Lower bounds from smaller clusters, for p π⁺ μ⁺ μ⁻ μ⁻

Five point charges move in continuous three-dimensional space, with H = Σ pᵢ²/2mᵢ + Σᵢ<ⱼ qᵢqⱼ/rᵢⱼ and ħ = 1. Particles 1 to 5 are p, π⁺, μ⁺, μ⁻, μ⁻, with charges +1, +1, +1, −1, −1 and masses 8.88, 1.321, 1, 1, 1 in muon masses, so that energies are in muonic hartree. Only Coulomb forces act, and nothing decays. E is the bottom of the spectrum, at zero total momentum, with identical particles symmetric in space. Labels such as 14 name groups of particles. Bound E by splitting H.

Bounds are rounded outwards (lower ones down, upper ones up). Gaps, and percentages of them, come from the printed numbers.

If H is split into pieces, E is at least the sum of their ground energies. An attraction −g/r with kinetic energy νk²/2, where the momentum k is conjugate to the separation, has the ground energy −g²/(2ν). An isolated pair has ν = 1/mᵢ + 1/mⱼ:
attracting pairs | g | ν | energy alone
14, 15 | 1 | 1/8.88 + 1 | −0.4494
24, 25 | 1 | 1/1.321 + 1 | −0.2846
34, 35 | 1 | 2 | −0.25

Drop the repulsions (12, 13, 23, 45) and divide each particle's kinetic energy equally among its attractions. Rounded down, the pairs get ν₁₄ = ν₁₅ = 0.3896; ν₂₄ = ν₂₅ = 0.7118; ν₃₄ = ν₃₅ = 5/6, so E ≥ −½[2 × 1/0.3896 + 2 × 1/0.7118 + 2 × 1/(5/6)] ≥ −5.1717. Better, particle 1 gives 0.5 to 14 and 0.5 to 15; 2 gives 0.5 to 24 and 0.5 to 25; 3 gives 0.5 to 34 and 0.5 to 35; 4 gives 0.59 to 14, 0.27 to 24 and 0.14 to 34; 5 gives 0.59 to 15, 0.27 to 25 and 0.14 to 35. Then ν₁₄ = ν₁₅ = 0.6463; ν₂₄ = ν₂₅ = 0.6485; ν₃₄ = ν₃₅ = 0.64, and E ≥ −½[2 × 1/0.6463 + 2 × 1/0.6485 + 2 × 1/0.64] ≥ −4.6518.

At zero total momentum p₁ can be eliminated, and any combination Σcₙpₙ with cⱼ − cᵢ = 1 (and c₁ = 0) is conjugate to the separation of i and j. A semidefinite program picks
k₁₄ = 0.323p₂ + 0.324p₃ + p₄ + 0.162p₅, ν₁₄ = 0.778
k₁₅ = 0.323p₂ + 0.324p₃ + 0.162p₄ + p₅, ν₁₅ = 0.778
k₂₄ = −0.593p₂ + 0.021p₃ + 0.407p₄ − 0.097p₅, ν₂₄ = 1.003
k₂₅ = −0.593p₂ + 0.021p₃ − 0.097p₄ + 0.407p₅, ν₂₅ = 1.003
k₃₄ = 0.017p₂ − 0.658p₃ + 0.342p₄ − 0.082p₅, ν₃₄ = 1.094
k₃₅ = 0.017p₂ − 0.658p₃ − 0.082p₄ + 0.342p₅, ν₃₅ = 1.094
To three decimals, Σνk² is 0.868p₂² + 1.112p₃² + 1.109p₄² + 1.109p₅² + 0.227p₂·p₃ + 0.225p₂·p₄ + 0.225p₂·p₅ + 0.225p₃·p₄ + 0.225p₃·p₅ + 0.223p₄·p₅, and twice the kinetic energy is 0.87p₂² + 1.113p₃² + 1.113p₄² + 1.113p₅² + 0.225p₂·p₃ + 0.225p₂·p₄ + 0.225p₂·p₅ + 0.225p₃·p₄ + 0.225p₃·p₅ + 0.225p₄·p₅. Unrounded, the latter minus the former is positive semidefinite. So E ≥ −½[2 × 1/0.778 + 2 × 1/1.003 + 2 × 1/1.094] ≥ −3.1965.

A triple can also keep part of a repulsion. Each takes a positive part of the kinetic form, which fixes its three ν (rounded here, with their shares of the isolated values; the rest of each is spent in triples that lack that pair). Its energy is at least inf (hφ)/φ for its Hamiltonian h and any φ > 0 (Barta). Here log φ is a polynomial of 255 terms in compactified distances, and Bernstein expansions verify the infimum. With optimized shares:
145: potential −0.32/r₁₄ − 0.32/r₁₅ + 0.37/r₄₅, with ν₁₄ = 0.2802 (25%), ν₁₅ = 0.2802 (25%), ν₄₅ = 0.0362 (1.8%). Its pair 14 alone would have −0.1827, and the triple is above −0.18429.
245: potential −0.28/r₂₄ − 0.28/r₂₅ + 0.34/r₄₅, with ν₂₄ = 0.4470 (25%), ν₂₅ = 0.4470 (25%), ν₄₅ = 0.0025 (0.13%). Its pair 24 alone would have −0.08770, and the triple is above −0.08823.
345: potential −0.23/r₃₄ − 0.23/r₃₅ + 0.29/r₄₅, with ν₃₄ = 0.4310 (22%), ν₃₅ = 0.4310 (22%), ν₄₅ < 0.0001. Its pair 34 alone would have −0.06137, and the triple is above −0.06159.
124 (and likewise 125): potential −0.35/r₁₄ − 0.46/r₂₄ + 0.5/r₁₂, with ν₁₄ = 0.3765 (34%), ν₂₄ = 0.6503 (37%), ν₁₂ = 0.0423 (4.9%). Its pair 24 alone would have −0.1627, and the triple is above −0.16428.
134 (and likewise 135): potential −0.33/r₁₄ − 0.47/r₃₄ + 0.5/r₁₃, with ν₁₄ = 0.3537 (32%), ν₃₄ = 0.7174 (36%), ν₁₃ = 0.0693 (6.2%). Its pair 14 alone would have −0.1539, and the triple is above −0.15622.
234 (and likewise 235): potential −0.26/r₂₄ − 0.3/r₃₄ + 0.5/r₂₃, with ν₂₄ = 0.3536 (20%), ν₃₄ = 0.4708 (24%), ν₂₃ = 0.0084 (0.48%). Its pair 24 alone would have −0.09559, and the triple is above −0.09588.
So E ≥ −0.18429 − 0.08823 − 0.06159 − 2 × 0.16428 − 2 × 0.15622 − 2 × 0.09588 ≥ −1.1669.

From above, 300 correlated Gaussians give E ≤ −0.7760, in ball arithmetic. Relative to that energy:
pieces | E ≥ | gap | seconds
pairs, equal shares | −5.1717 | 566% | –
pairs, tuned shares | −4.6518 | 499% | –
pairs, mixed momenta | −3.1965 | 312% | 0.04
triples | −1.1669 | 50% | 130
Thus −1.1669 ≤ E ≤ −0.7760, from the row for triples. Triples close 84% of the gap that pairs leave.

The rest is uncertified. The triples' own trial energies add up to −1.1564, so up to about 2.7% of their gap comes from bounding them, and the rest from the splitting. With the repulsions dropped, the best triples would give about −3.08. In the Gaussian state the repulsion is 0.316 (12), 0.213 (13), 0.170 (23) and 0.345 (45), or 43% of the pairs' gap of 2.4205. Each triple's mean in that state exceeds its bound. The last column is the loss, relative to |E|, of the best splitting without that triple and its copies.
triple | mean | excess, over all copies | loss without it
145 | −0.15797 | 0.02632 | 12%
245 | −0.04580 | 0.04243 | 9.0%
345 | 0.00818 | 0.06977 | 6.6%
124 (×2) | −0.13122 | 0.06612 | 38%
134 (×2) | −0.12212 | 0.06820 | 30%
234 (×2) | −0.03690 | 0.11796 | 16%

The relaxations' optimal ⟨1/r⟩, beside the Gaussian state's:
pairs | coupling | pairs' optimum | triples' optimum | Gaussians
12 | +1 | dropped | 0.12 | 0.316
13 | +1 | dropped | 0.095 | 0.213
14, 15 | −1 | 1.29 | 0.62 | 0.650
23 | +1 | dropped | under 0.003 | 0.170
24, 25 | −1 | 0.997 | 0.37 | 0.402
34, 35 | −1 | 0.914 | 0.32 | 0.246
45 | +1 | dropped | 0.088 | 0.345